Charge transfer with four strictly correlated electrons on 9 sites of a honeycomb lattice

A finite lattice model has four electrons, at most one per site. Along two unit vectors at 60°, the sites are A (3,0), B (1,1), C (3,1), D (1,2), E (2,2), F (0,3), G (2,3), H (0,4), J (1,4):

     A
  B   C
   D E
  F   G
   H J

The Coulomb pair energy 60/r is rounded to w = 60, 35, 30, 23, 20, 17, 17 at squared distances r² = 1, 3, 4, 7, 9, 12, 13. For 0 ≤ x ≤ 0.75 the mean occupations are ρ = A 0.9 − x, B 0.05 + x, C x, D 0.4, E 0.45, F 0.75 − x, G 0.65, H 0.4, J 0.4. A plan is a mixture of configurations (lists of occupied sites) with these means, and V(x) is the least mean repulsion of any plan.

The pair energies are
   B  C  D  E  F  G  H  J
A 35 60 30 35 20 23 17 17
B    30 60 35 35 23 23 20
C       35 60 23 35 20 23
D          60 60 35 35 30
E             35 60 30 35
F                30 60 35
G                   35 60
H                      60

Lower bounds. For a potential u on the sites, let c be the least of repulsion minus summed u over the 126 configurations. Averaging over a plan gives V(x) ≥ c + Σ u_i ρ_i(x), a line of slope u_B + u_C − u_A − u_F. Each u below is optimal at the stated x, and a configuration that attains c is in brackets.
1. At x = 0, u = (0, 18, 18, 63, 65, 73, 73, 50, 50) has c = 198 − 209 = −11 (ADFG) and Σuρ = 197.55 − 37x, so V ≥ 186.55 − 37x.
2. At x = 0.75, u = (0, 31, 26, 60, 66, 18, 52, 8, 31) has c = 177 − 128 = 49 (ABEJ) and Σuρ = 118.15 + 39x, so V ≥ 167.15 + 39x.
3. Lines 1 and 2 cross at x ≈ 0.26, where u = (0, 18, 20, 48, 61, 18, 49, 7, 27) has c = 177 − 106 = 71 (ABEJ) and Σuρ = 106.5 + 20x, so V ≥ 177.5 + 20x.
4. Lines 1 and 3 cross at x ≈ 0.16, where u = (0, 15, 20, 46, 62, 36, 70, 24, 44) has c = 175 − 140 = 35 (ADGH) and Σuρ = 146.75 − x, so V ≥ 181.75 − x.
5. Lines 2 and 3 cross at x ≈ 0.54, where u = (0, 18, 23, 48, 64, 18, 52, 7, 30) has c = 177 − 112 = 65 (ABEJ) and Σuρ = 111 + 23x, so V ≥ 176 + 23x.
6. Lines 1 and 4 cross at x ≈ 0.13, where u = (0, 15, 20, 57, 62, 65, 70, 42, 44) has c = 198 − 192 = 6 (ADFG) and Σuρ = 180.1 − 30x, so V ≥ 186.1 − 30x.
7. Lines 3 and 4 cross at x ≈ 0.20, where u = (0, 15, 20, 46, 62, 16, 50, 4, 24) has c = 207 − 132 = 75 (ADEJ) and Σuρ = 102.75 + 19x, so V ≥ 177.75 + 19x.
8. Lines 2 and 5 cross at x ≈ 0.55, where u = (0, 30, 26, 60, 67, 18, 52, 7, 30) has c = 177 − 127 = 50 (ABEJ) and Σuρ = 117.75 + 38x, so V ≥ 167.75 + 38x.
9. Lines 1 and 6 cross at x ≈ 0.06, where u = (0, 15, 18, 55, 60, 65, 68, 42, 42) has c = 198 − 188 = 10 (ADFG) and Σuρ = 176.3 − 32x, so V ≥ 186.3 − 32x.

Upper bounds. At both ends, and wherever the highest line changes, a plan attains it:
x = 0: 0.35 AEFJ + 0.25 ADGH + 0.15 ADFG + 0.1 AFGH + 0.05 AFGJ + 0.05 BEFG + 0.05 EFGH costs 0.35·177 + 0.25·175 + 0.15·198 + 0.1·185 + 0.05·185 + 0.05·218 + 0.05·250 = 186.55.
Lines 1 and 9, x = 0.25/5 = 0.05: 0.35 AEFJ + 0.3 ADGH + 0.1 ADFG + 0.1 BEFG + 0.05 AFGH + 0.05 AFGJ + 0.05 CFGH costs 0.35·177 + 0.3·175 + 0.1·198 + 0.1·218 + 0.05·185 + 0.05·185 + 0.05·203 = 184.7.
Lines 9 and 6, x = 0.2/2 = 0.1: 0.35 ADGH + 0.35 AEFJ + 0.1 BEFG + 0.05 ADFG + 0.05 AFGJ + 0.05 BCFG + 0.05 CFGH costs 0.35·175 + 0.35·177 + 0.1·218 + 0.05·198 + 0.05·185 + 0.05·176 + 0.05·203 = 183.1.
Lines 6 and 4, x = 4.35/29 = 0.15: 0.35 ADGH + 0.35 AEFJ + 0.1 BCFG + 0.1 BEFG + 0.05 AFGJ + 0.05 CDGH costs 0.35·175 + 0.35·177 + 0.1·176 + 0.1·218 + 0.05·185 + 0.05·195 = 181.6.
Lines 4 and 7, x = 4/20 = 0.2: 0.35 AEFJ + 0.3 ADGH + 0.15 BCFG + 0.05 ADGJ + 0.05 BEFG + 0.05 BEGH + 0.05 CDGH costs 0.35·177 + 0.3·175 + 0.15·176 + 0.05·195 + 0.05·218 + 0.05·206 + 0.05·195 = 181.55.
Lines 7 and 3, x = 0.25: 0.3 AEFJ + 0.25 ADGH + 0.2 BCFG + 0.1 BEGH + 0.05 ADEJ + 0.05 ADGJ + 0.05 CDGH costs 0.3·177 + 0.25·175 + 0.2·176 + 0.1·206 + 0.05·207 + 0.05·195 + 0.05·195 = 182.5.
Lines 3 and 5, x = 1.5/3 = 0.5: 0.3 CDGH + 0.25 ABEJ + 0.2 BCFG + 0.1 BEGH + 0.05 ADEJ + 0.05 ADGJ + 0.05 AEFJ costs 0.3·195 + 0.25·177 + 0.2·176 + 0.1·206 + 0.05·207 + 0.05·195 + 0.05·177 = 187.5.
Lines 5 and 8, x = 8.25/15 = 0.55: 0.3 ABEJ + 0.3 CDGH + 0.2 BCFG + 0.1 BEGH + 0.05 ADEJ + 0.05 CDGJ costs 0.3·177 + 0.3·195 + 0.2·176 + 0.1·206 + 0.05·207 + 0.05·218 = 188.65.
Lines 8 and 2, x = 0.6: 0.3 ABEJ + 0.3 CDGH + 0.15 BCFG + 0.1 BEGH + 0.05 BCDG + 0.05 BCEJ + 0.05 CDGJ costs 0.3·177 + 0.3·195 + 0.15·176 + 0.1·206 + 0.05·218 + 0.05·203 + 0.05·218 = 190.55.
x = 0.75: 0.2 BCDG + 0.2 BCEJ + 0.15 ABEJ + 0.15 BCGH + 0.15 CDGH + 0.1 BEGH + 0.05 CDGJ costs 0.2·218 + 0.2·203 + 0.15·177 + 0.15·166 + 0.15·195 + 0.1·206 + 0.05·218 = 196.4.
Mixing neighbouring plans attains it in between, so V is exact throughout. Its greatest sag below its end-to-end chord is 7.63, and relative to that the largest gap was 72% with 2 lines, 12% with 3, 6.3% with 4 or 5 and 0.94% with 6 to 8.

At a kink two potentials are optimal, so their difference stops a combination of counts n from fluctuating:
x | slope | in every optimal plan
0.05 | −37 → −32 | 8n(AC) + 5n(B) + 3n(EG) = 11, and also n(ABC) = 1
0.1 | −32 → −30 | n(ABFH) = 2
0.15 | −30 → −1 | 29n(F) + 18n(H) + 11n(D) = 29, and also n(DF) = 1
0.2 | −1 → 19 | n(FGHJ) = 2
0.25 | 19 → 20 | 4n(EG) + 3n(AC) + n(DF) = 8, and also n(DEFG) = 2
0.5 | 20 → 23 | n(CEGJ) = 2
0.55 | 23 → 38 | 4n(BD) + n(CE) = 5
0.6 | 38 → 39 | n(BHJ) − n(E) = 1
For any bias b between −30 and −1, V(x) − bx is least at x = 0.15.